Exactly solvable pieces for the mixed-spin (1/2, 1) Heisenberg model on the maple-leaf lattice with centred hexagons, J = (2/3, 1/3, 1, −1/2)

Spins 1/2 (A sites) and 1 (B sites) sit on the infinite maple-leaf lattice with centred hexagons. Its 2D cell has seven sites (A1 to A6, B), and A5(0,−1) is A5 shifted by (0,−1) cells. Each cell's 21 bonds form four symmetry classes:
class 1, J₁ = 2/3: A1–A3, A1–A4, A2–A5(0,−1), A2–A6(0,−1), A3–A4, A5–A6 (making triangles)
class 2, J₂ = 1/3: A1–A2, A3–A6, A4–A5(1,0) (making dimers)
class 3, J₃ = 1: A1–A5(1,0), A1–A6(0,−1), A2–A3, A2–A4(−1,−1), A3–A5, A4–A6 (making hexagons)
class 4, J₄ = −1/2: A1–B(1,0), A2–B, A3–B, A4–B(1,1), A5–B, A6–B(1,1) (spokes, making six-arm stars)
H = Σ J Sᵢ·Sⱼ counts each bond once, with ħ = 1. Bound the ground-state energy per site, e.

Decimal bounds are rounded outwards (lower ones down, upper ones up). Gaps and percentages come from the printed numbers.

Let cₖ be the mean of ⟨S·S⟩ over class k. The classes have 6/7, 3/7, 6/7 and 6/7 bonds per site, so e = (4/7)c₁ + (1/7)c₂ + (6/7)c₃ − (3/7)c₄. An operator inequality on a small piece, averaged over its symmetry copies, constrains c₁, c₂, c₃ and c₄ in any state. Minimizing e under such constraints gives a lower bound. A piece's sites are numbered as listed, and a sum of spins shares its letter with its quantum number.

Single bonds allow −3/4 ≤ c₁, c₂, c₃ ≤ 1/4 for spins 1/2 and 1/2 and −1 ≤ c₄ ≤ 1/2 for spins 1/2 and 1, so e ≥ −39/28, with the optimum c = (−3/4, −3/4, −3/4, 1/2).

Stars.
(a) On the three-arm star {A1, A2, A5(1,0), A6(0,−1)}, K = S₂+S₃+S₄ and T = S₁+K give S₁·K = (1/2)T(T+1) − (1/2)K(K+1) − 3/8, with minimum −5/4 at (K, T) = (3/2, 1) (next −3/4 at (1/2, 0), then 1/4 at (1/2, 1)). Its bonds 1–2 (class 2) and 1–3, 1–4 (class 3) give c₂ + 2c₃ ≥ −5/4, which the last optimum's −9/4 violates.
(b) On the four-arm star {A1, A3, A4, A5(1,0), A6(0,−1)}, K = S₂+S₃+S₄+S₅ and T = S₁+K give S₁·K = (1/2)T(T+1) − (1/2)K(K+1) − 3/8, with minimum −3/2 at (K, T) = (2, 3/2) (next −1 at (1, 1/2), then 0 at (0, 1/2)). Its bonds 1–2, 1–3 (class 1) and 1–4, 1–5 (class 3) give 2c₁ + 2c₃ ≥ −3/2, which the last optimum's −3 violates.
By c₄ ≤ 1/2, (a) and (b), e = (3/7)(−c₄) + (1/7)(c₂ + 2c₃) + (2/7)(2c₁ + 2c₃) ≥ −3/14 − 5/28 − 3/7 = −23/28, now at c = (−1/4, −1/4, −1/2, 1/2).

Simplices.
(c) On the triangle {A1, A2, A3}, T = S₁+S₂+S₃ gives S₁·S₂ + S₁·S₃ + S₂·S₃ = (1/2)T(T+1) − 9/8, with minimum −3/4 at T = 1/2 (next 3/4 at 3/2). Its bonds 1–3 (class 1), 1–2 (class 2) and 2–3 (class 3) give c₁ + c₂ + c₃ ≥ −3/4, which the last optimum's −1 violates.
The new optimum also rests on a piece of an earlier kind.
(d) The three-arm star {A1, A3, A5(1,0), A6(0,−1)} has the levels of (a). Its bonds 1–2 (class 1) and 1–3, 1–4 (class 3) give c₁ + 2c₃ ≥ −5/4, which the last optimum's −5/4 just meets.
By c₄ ≤ 1/2, (d), (b) and (c), e = (3/7)(−c₄) + (2/7)(c₁ + 2c₃) + (1/14)(2c₁ + 2c₃) + (1/7)(c₁ + c₂ + c₃) ≥ −3/14 − 5/14 − 3/28 − 3/28 = −11/14, now at c = (−1/4, 0, −1/2, 1/2).

Complete multipartite pieces gain nothing, as c = (−1/4, 0, −1/2, 1/2) still satisfies all 5 inequalities kept for these pieces, which aren't listed here.

Pieces with weighted inner bonds.
(e) On the triangle {B, A2, A3}, K = S₂+S₃ and T = S₁+K give −S₁·K + S₂·S₃ = −(1/2)T(T+1) + K(K+1) + 1/4, with minimum −3/4 at (K, T) = (0, 1) and (1, 2) (next 5/4 at (1, 1), then 9/4 at (1, 0)). Its bonds 2–3 (class 3) and 1–2, 1–3 (class 4), counted with their weights, give c₃ − 2c₄ ≥ −3/4, which the last optimum's −3/2 violates.
(f) On the tailed triangle {A1, A6(0,−1), A4, A5(1,0)}, K = S₃+S₄, L = S₂+K and T = S₁+L give 2S₁·L + S₃·S₄ = T(T+1) − L(L+1) + (1/2)K(K+1) − 3/2, with minimum −9/4 at (K, L, T) = (0, 1/2, 0) and (1, 3/2, 1) (next −5/4 at (1, 1/2, 0)). Its bonds 1–3 (class 1), 3–4 (class 2) and 1–2, 1–4 (class 3), counted with their weights, give 2c₁ + c₂ + 4c₃ ≥ −9/4, which the last optimum's −5/2 violates.
(g) On the 5-site piece {A1, A6(0,−1), A4, A3, A5(1,0)}, K = S₄+S₅, L = S₃+K, M = S₂+L and T = S₁+M give 3S₁·M + S₃·K = (3/2)T(T+1) − (3/2)M(M+1) + (1/2)L(L+1) − (1/2)K(K+1) − 3/2, with minimum −4 at (K, L, M, T) = (1, 1/2, 1, 1/2) and (1, 3/2, 2, 3/2) (next −3 at (0, 1/2, 1, 1/2)). Its bonds 1–3, 1–4, 3–4 (class 1), 3–5 (class 2) and 1–2, 1–5 (class 3), counted with their weights, give 7c₁ + c₂ + 6c₃ ≥ −4, which the last optimum's −19/4 violates.
(h) The 5-site piece {A1, A5(1,0), A2, A3, A6(0,−1)} has the levels of (g). Its bonds 1–4, 3–5 (class 1), 1–3 (class 2) and 1–2, 1–5, 3–4 (class 3), counted with their weights, give 4c₁ + 3c₂ + 7c₃ ≥ −4, which the last optimum's −9/2 violates.
By (e), (f), (g) and (h), e = (3/14)(c₃ − 2c₄) + (5/98)(2c₁ + c₂ + 4c₃) + (3/49)(7c₁ + c₂ + 6c₃) + (1/98)(4c₁ + 3c₂ + 7c₃) ≥ −9/56 − 45/392 − 12/49 − 2/49 = −55/98, now at c = (−13/84, 1/84, −41/84, 11/84).

Trial states give upper bounds.
Point the spins in a plane, with A1 at 0°, A2 at 100°, A3 at 240°, A4 at 120°, A5 at 100°, A6 at 340°, B at 170°, and turn them by 120° and 120° per cell along the two axes. Then c₁ = (1/4)cos 120°, c₂ = (1/4)cos 100°, c₃ = (1/4)cos 140° and c₄ = (1/2)cos 70°, so e ≤ −0.3150.
Put A3 and A6 down and A1, A2, A4, A5 and B up, reversing with each step along the first axis. Then 4 of 6, 1 of 3, 6 of 6 and 3 of 6 bonds are antiparallel, so c = (−1/12, 1/12, −1/4, 0) and e ≤ −1/4 = −0.25.
On each antiparallel bond of class 3, with i up and j down, now apply exp(−2iθ SˣᵢSʸⱼ), and write s = sin θ, u = cos θ. These gates commute, and a partner of spin S shortens a site's mean spin by u^(2S). Summing 2S over a site's partners gives m = 2 (A1, A2, A3, A4, A5, A6) and 0 (B). With g = uᵐ⁻¹, a gated bond's ⟨S·S⟩ is multiplied by gᵢgⱼ + s(gᵢ + gⱼ), and any other's by u^(2S) for each partner that its ends don't share:
  c₁ = −(1/12)u⁴
  c₂ = (1/12)u⁴
  c₃ = −(1/4)u² − (1/2)su
  c₄ = 0
At s = 0.48, c ≈ (−0.0494, 0.0494, −0.4029, 0) and e ≤ −0.3665.
Or isolate the bonds {A1, A5(1,0)}, {A2, A3} and {A4, A6}, repeated in every cell, and leave the other spin unpolarized. Rotation-averaged ground states make all other bonds vanish. So e ≤ (−3 × 3/4)/7 = −9/28 < −0.3214.

Each row keeps the pieces above it, except in the last column. Gaps run from the exact fractions above to the −0.3665 of the gated state, relative to its magnitude.
pieces added | inequalities kept for these pieces (the strongest for each left side) | e ≥ | gap | e ≥ from these and single bonds
single bonds | 8 | −1.3929 | 280% | −1.3929
stars | 29 | −0.8215 | 124% | −0.8215
simplices | 3 | −0.7858 | 114% | −0.9643
complete multipartite pieces | 5 | −0.7858 | 114% | −1.1072
pieces with weighted inner bonds | 168 | −0.5613 | 53% | −0.5613
The last column also rests on:
  2c₁ + 2c₃ ≥ −2, from equal weights on the square {A1, A2, A3, A6(0,−1)} (opposite corners first)
  for simplices, e = (3/7)(−c₂) + (2/7)c₃ + (3/7)(−c₄) + (4/7)(c₁ + c₂ + c₃) ≥ −3/28 − 3/14 − 3/14 − 3/7 = −27/28
  for complete multipartite pieces, e = (1/7)c₂ + (2/7)c₃ + (3/7)(−c₄) + (2/7)(2c₁ + 2c₃) ≥ −3/28 − 3/14 − 3/14 − 4/7 = −31/28
Of the inequalities kept in all rows together, 196 aren't printed above, as no bound in the table needs them.

So −0.5613 ≤ e ≤ −0.3665. The gated state leaves slack 0.3471 in (e), 0.5890 in (f), 1.2862 in (g) and 1.1303 in (h). Multiplied by 3/14, 5/98, 3/49 and 1/98, that is 38%, 15%, 40% and 6% of the gap of 0.1948 (99% in all, owing to rounding). With e ≤ −0.3665, single bonds and the lettered inequalities force c₂ ≥ −0.576; c₄ ≥ −0.354.

Varying J₄ alone also uses:
  2c₃ ≥ −1, from equal weights on the two-arm star {A1, A5(1,0), A6(0,−1)}
  3c₁ ≥ −3/4, from equal weights on the triangle {A1, A3, A4}
  5c₁ + 2c₂ ≥ −9/4, from weights 2 (1–2, 1–3, 1–4) and 1 (3–4) on the tailed triangle {A1, A2, A3, A4}
  6c₁ + 2c₂ + 4c₃ ≥ −3, from weights 2 (1–2, 1–3, 1–4, 1–5, 1–6) and 1 (3–4, 5–6) on the 6-site piece {A1, A5(1,0), A2, A6(0,−1), A3, A4}
The bound is then a broken line:
J₄ | optimal c | e ≥
−2 to −5/3 | (−1/4, −1/2, 0, 3/8) | −3/14 + (9/28)J₄
−5/3 to −4/3 | (−1/4, −1/4, −1/4, 1/4) | −11/28 + (3/14)J₄
−4/3 to −1 | (−1/4, 0, −3/8, 3/16) | −13/28 + (9/56)J₄
−1 to −11/17 | (−3/16, −1/16, −7/16, 5/32) | −55/112 + (15/112)J₄
−11/17 to −2/5 | (−13/84, 1/84, −41/84, 11/84) | −99/196 + (11/98)J₄
−2/5 to 0 | (−3/20, 1/20, −1/2, 1/8) | −71/140 + (3/28)J₄